20 free fermions in a floor plan of twelve rectangles

· A B · ·
C D E F G
H I J K ·
L · · · ·

The lettered columns are 1, 1, 2, 3 and 2 wide, and the rows, from the top, 3, 3, 1 and 2 high. Spinless fermions fill the lowest 20 levels λₙ of the continuum −∇² in their union, which has hard walls. Bound each level and the total energy. Do these levels obey Pólya's conjecture?

Bounds are rounded outwards (lower ones down, upper ones up), and the levels' ratios to Pólya's bound are rounded down. Gaps and percentages come from the printed bounds.

With area 45, the Li–Yau bound on the sum is 2π×20²/45 ≥ 55.85. Cutting the region into rectangles, and freeing each side that isn't entirely wall, lowers every level. A rectangle's levels are π² times the sum of (half-waves/length)² along x and y:

piece | size | hard on | levels/π²
AB | 3×3 | left, right, top | (1/3)² + (1/6)² = 5/36; (1/3)² + (1/2)² = 13/36; (2/3)² + (1/6)² = 17/36; too high: (2/3)² + (1/2)² = 25/36
CH | 1×4 | left, top | (1/2)² + (1/8)² = 17/64; (1/2)² + (3/8)² = 25/64; too high: (1/2)² + (5/8)² = 41/64
DEIJ | 3×4 | bottom | 0 + (1/8)² = 1/64; (1/3)² + (1/8)² = 73/576; 0 + (3/8)² = 9/64; (1/3)² + (3/8)² = 145/576; 0 + (5/8)² = 25/64; (2/3)² + (1/8)² = 265/576; (1/3)² + (5/8)² = 289/576; too high: (2/3)² + (3/8)² = 337/576
FK | 3×4 | bottom, top | 0 + (1/4)² = 1/16; (1/3)² + (1/4)² = 25/144; 0 + (1/2)² = 1/4; (1/3)² + (1/2)² = 13/36; (2/3)² + (1/4)² = 73/144; 0 + (3/4)² = 9/16; too high: (1/3)² + (3/4)² = 97/144
G | 2×3 | right, bottom, top | (1/4)² + (1/3)² = 25/144; (1/4)² + (2/3)² = 73/144; too high: (3/4)² + (1/3)² = 97/144
L | 1×2 | left, right, bottom | too high: 1 + (1/4)² = 17/16

Hard partitions raise every level:

piece | size | levels/π²
AB | 3×3 | (1/3)² + (1/3)² = 2/9; (1/3)² + (2/3)² = 5/9; (2/3)² + (1/3)² = 5/9; (2/3)² + (2/3)² = 8/9; too high: (1/3)² + 1 = 10/9
CDEFHIJK | 7×4 | (1/7)² + (1/4)² = 65/784; (2/7)² + (1/4)² = 113/784; (3/7)² + (1/4)² = 193/784; (1/7)² + (1/2)² = 53/196; (2/7)² + (1/2)² = 65/196; (4/7)² + (1/4)² = 305/784; (3/7)² + (1/2)² = 85/196; (5/7)² + (1/4)² = 449/784; (4/7)² + (1/2)² = 113/196; (1/7)² + (3/4)² = 457/784; (2/7)² + (3/4)² = 505/784; (3/7)² + (3/4)² = 585/784; (5/7)² + (1/2)² = 149/196; (6/7)² + (1/4)² = 625/784; too high: (4/7)² + (3/4)² = 697/784
G | 2×3 | (1/2)² + (1/3)² = 13/36; (1/2)² + (2/3)² = 25/36; too high: 1 + (1/3)² = 10/9
L | 1×2 | too high: 1 + (1/2)² = 5/4

Crouzeix–Raviart levels μₙ on triangles of diameter at most h give 1/λₙ ≤ 1/μₙ + (0.1893h)² (Liu). This proves λ₂₂ ≥ 8.19, which lets the Lehmann–Goerisch method turn 21 piecewise polynomial Ritz functions into lower bounds. Level by level, there are four lower bounds and two upper ones:

n | ≥ cut | ≥ enclosing 9×9 box | ≥ Liu | ≥ Lehmann | ≤ Ritz | ≤ partitioned
1 | 0.154 | 0.243 | 0.666 | 0.6703 | 0.6704 | 0.819
2 | 0.616 | 0.609 | 1.119 | 1.1262 | 1.1263 | 1.423
3 | 1.250 | 0.609 | 1.604 | 1.6133 | 1.6134 | 2.194
4 | 1.370 | 0.974 | 1.841 | 1.8537 | 1.8538 | 2.430
5 | 1.387 | 1.218 | 2.421 | 2.4392 | 2.4393 | 2.669
6 | 1.713 | 1.218 | 2.609 | 2.6285 | 2.6286 | 3.274
7 | 1.713 | 1.584 | 2.996 | 3.0242 | 3.0243 | 3.565
8 | 2.467 | 1.584 | 3.624 | 3.6666 | 3.6667 | 3.840
9 | 2.484 | 2.071 | 3.807 | 3.8534 | 3.8535 | 4.281
10 | 2.621 | 2.071 | 3.940 | 3.9853 | 3.9854 | 5.484
11 | 3.564 | 2.193 | 4.808 | 4.8780 | 4.8782 | 5.484
12 | 3.564 | 2.436 | 4.995 | 5.0706 | 5.0708 | 5.653
13 | 3.855 | 2.436 | 5.134 | 5.2044 | 5.2045 | 5.691
14 | 3.855 | 3.046 | 5.528 | 5.6177 | 5.6180 | 5.754
15 | 4.540 | 3.046 | 5.718 | 5.8043 | 5.8046 | 6.358
16 | 4.660 | 3.168 | 5.993 | 6.0921 | 6.0926 | 6.854
17 | 4.951 | 3.168 | 6.476 | 6.5881 | 6.5886 | 7.365
18 | 5.003 | 3.533 | 6.510 | 6.6212 | 6.6214 | 7.503
19 | 5.003 | 3.533 | 7.138 | 7.2741 | 7.2755 | 7.868
20 | 5.551 | 3.899 | 7.585 | 7.7363 | 7.7432 | 8.773

Below, bracketing sums the cut and partitioned columns, and the finer Liu row and the last row sum theirs. The other rows are separate runs. Rows with a polynomial degree use Lehmann–Goerisch and Ritz, on meshes that are plain or graded towards the re-entrant corners. Liu's totals are compared with the last upper bound.

method | size | total ≥ | total ≤ | gap/upper | time
bracketing | 6 and 4 pieces | 60.3 | 97.3 | 38% | –
Liu, h = 0.90 | 474 edges | 70.21 | – | 18% | 90 ms
Liu, h = 0.23 | 7944 edges | 84.51 | – | 1.5% | 1.6 s
degree 2 | 139 functions | no bound, as Ritz value 21 is 8.895 | 91.56 | – | 10 ms
degree 3 | 334 functions | 80.2 | 86.4 | 7.2% | 50 ms
degree 3, graded | 742 functions | 82.3 | 86.2 | 4.5% | 80 ms
degree 5, graded | 3296 functions | 85.747 | 85.760 | 0.015% | 0.4 s

Pólya's λₙ ≥ 4πn/45 holds for all 20: in order, the levels are at least 2.40, 2.01, 1.92, 1.65, 1.74, 1.56, 1.54, 1.64, 1.53, 1.42, 1.58, 1.51, 1.43, 1.43, 1.38, 1.36, 1.38, 1.31, 1.37, 1.38 times as high. Summed, it would give 58.64, or 68% of the last upper bound.